Electron capture from hydrogen (n = 1) into Cr²³⁺ (n = 12)

An electron in ℝ³ has H = −½Δ − 24/r_A − 1/r_B in atomic units, with A and B fixed R apart. In ξ = (r_A+r_B)/R and η = (r_B−r_A)/R, the level 12oσ of CrH²⁴⁺ has axial angular momentum m = 0, no node in ξ and 11 nodes in η, and 13qσ has one more in η (the names are those of the united atom). How close do their energies E come for 13 ≤ R ≤ 18?

Bounds are rounded outwards (lower ones down, upper ones up). Percentages and the tables' bounds on the gap come from the printed numbers.

A's n = 12 parabolic state with n₁ = 0, n₂ = 11 has E ≈ −2 − 1/R − 33/(4R²) − 583/(8R³), and B's n = 1 state with n₂ = 0 has E ≈ −1/2 − 24/R. To order 1/R these uncertified curves meet at 23/(3/2) = 15.3, and with all their terms at 14.7. Their combinations have 11 + 0 = 11 or 12 nodes in η.

With E = −2p²/R², 2r_Ar_B(H−E) is the sum of X = −∂(ξ²−1)∂ + p²(ξ²−1) − 25Rξ on ξ > 1 and Y = −∂(1−η²)∂ + p²(1−η²) − 23Rη on |η| < 1. Both levels use X's lowest eigenvalue α, with Y's twelfth or 13th β. Those never coincide, so 12oσ and 13qσ can't cross. As α + β grows with p and vanishes at a level, the level is above a trial energy exactly when α + β > 0 there. On Laguerre and Legendre series, X and Y are diagonal plus a sum of squares. Dropping the squares beyond a cut gives exact floors under α and β, and zeroing the coefficients beyond it gives ceilings.
At R = 14.9 and p = 15.5, 12oσ has α ≤ −355.5 and β ≤ 354.2, so α + β ≤ −1.3, and 13qσ has α ≥ −355.6 and β ≥ 357.8, so α + β ≥ 2.2. In Y, 240.3(1−η²) − 342.7η crests at η = −0.71 with the value 362.5, 8.4 above 12oσ's β ≈ 354.1, so the electron has to tunnel from B to A.

At 14.9, cuts at N Laguerre and L Legendre terms give:
N | L | 12oσ | 13qσ | apart by at least | time
3 | 18 | [−11.0, −1.8] | [−9.3, −1.5] | overlap | 10 ms
3 | 20 | [−7.12, −2.03] | [−5.18, −1.75] | overlap | 10 ms
3 | 23 | [−3.58, −2.13] | [−2.91, −1.97] | overlap | 10 ms
3 | 26 | [−2.25, −2.16] | [−2.20, −2.08] | overlap | 10 ms
4 | 29 | [−2.1912, −2.1831] | [−2.1130, −2.1068] | 0.0701 | 20 ms
4 | 32 | [−2.1851, −2.1847] | [−2.1089, −2.1081] | 0.0758 | 20 ms

From 13 to 18 the two trade places. The last column has each one's probability (uncertified) of being on B's side of the crest in Y's potential.
R | 12oσ | 13qσ | gap ≤ | on B
13 | [−2.38, −2.37] | [−2.17, −2.16] | 0.22 | 0.69, 0.22
14 | [−2.27, −2.26] | [−2.15, −2.14] | 0.13 | 0.59, 0.32
14.9 | [−2.18475, −2.18474] | [−2.10816, −2.10815] | 0.0766 | 0.26, 0.63
15.5 | [−2.156, −2.155] | [−2.064, −2.063] | 0.093 | 0.07, 0.80
17 | [−2.13, −2.12] | [−1.94, −1.93] | 0.20 | <0.01, 0.82
18 | [−2.11, −2.10] | [−1.86, −1.85] | 0.26 | <0.01, 0.59

A table says nothing between its rows, but the product RE falls as R grows, by the virial theorem. So on a stretch [x, y] the gap is at least (y × 13qσ's floor at y − x × 12oσ's ceiling at x)/y. For instance,
on [16.5, 18], (16.5×2.13 − 18×1.86)/18 ≥ 0.0925;
on [15.75, 16.5], (15.75×2.14 − 16.5×1.98)/16.5 ≥ 0.0627;
on [15.34, 15.75], (15.34×2.161 − 15.75×2.043)/15.75 ≥ 0.0617;
on [15.06, 15.34], (15.06×2.175 − 15.34×2.077)/15.34 ≥ 0.0582;
on [14.82, 15.06], (14.82×2.19 − 15.06×2.098)/15.06 ≥ 0.0570;
on [14.54, 14.82], (14.54×2.212 − 14.82×2.113)/14.82 ≥ 0.0572;
on [13.26, 14.12], (13.26×2.348 − 14.12×2.142)/14.12 ≥ 0.0629;
on [13, 13.26], (13×2.37 − 13.26×2.16)/13.26 ≥ 0.163.
9 stretches prove a gap of at least 0.0500, 18 stretches (0.4 s) prove 0.0700, and 45 stretches (1.0 s) prove 0.0755. So the least gap is in [0.0755, 0.0766], which fixes it to 1.5%; its top end is 15% of hydrogen's n = 1 binding energy.

The slopes of the two series differ by 23/R² − 16.5/R³ − 219/R⁴ = 0.0942 at R = 14.9. With that, Landau–Zener theory (no bound) gives even odds of capture in one passage at the radial speed π(0.0766)²/(2 ln 2 × 0.0942) = 0.14.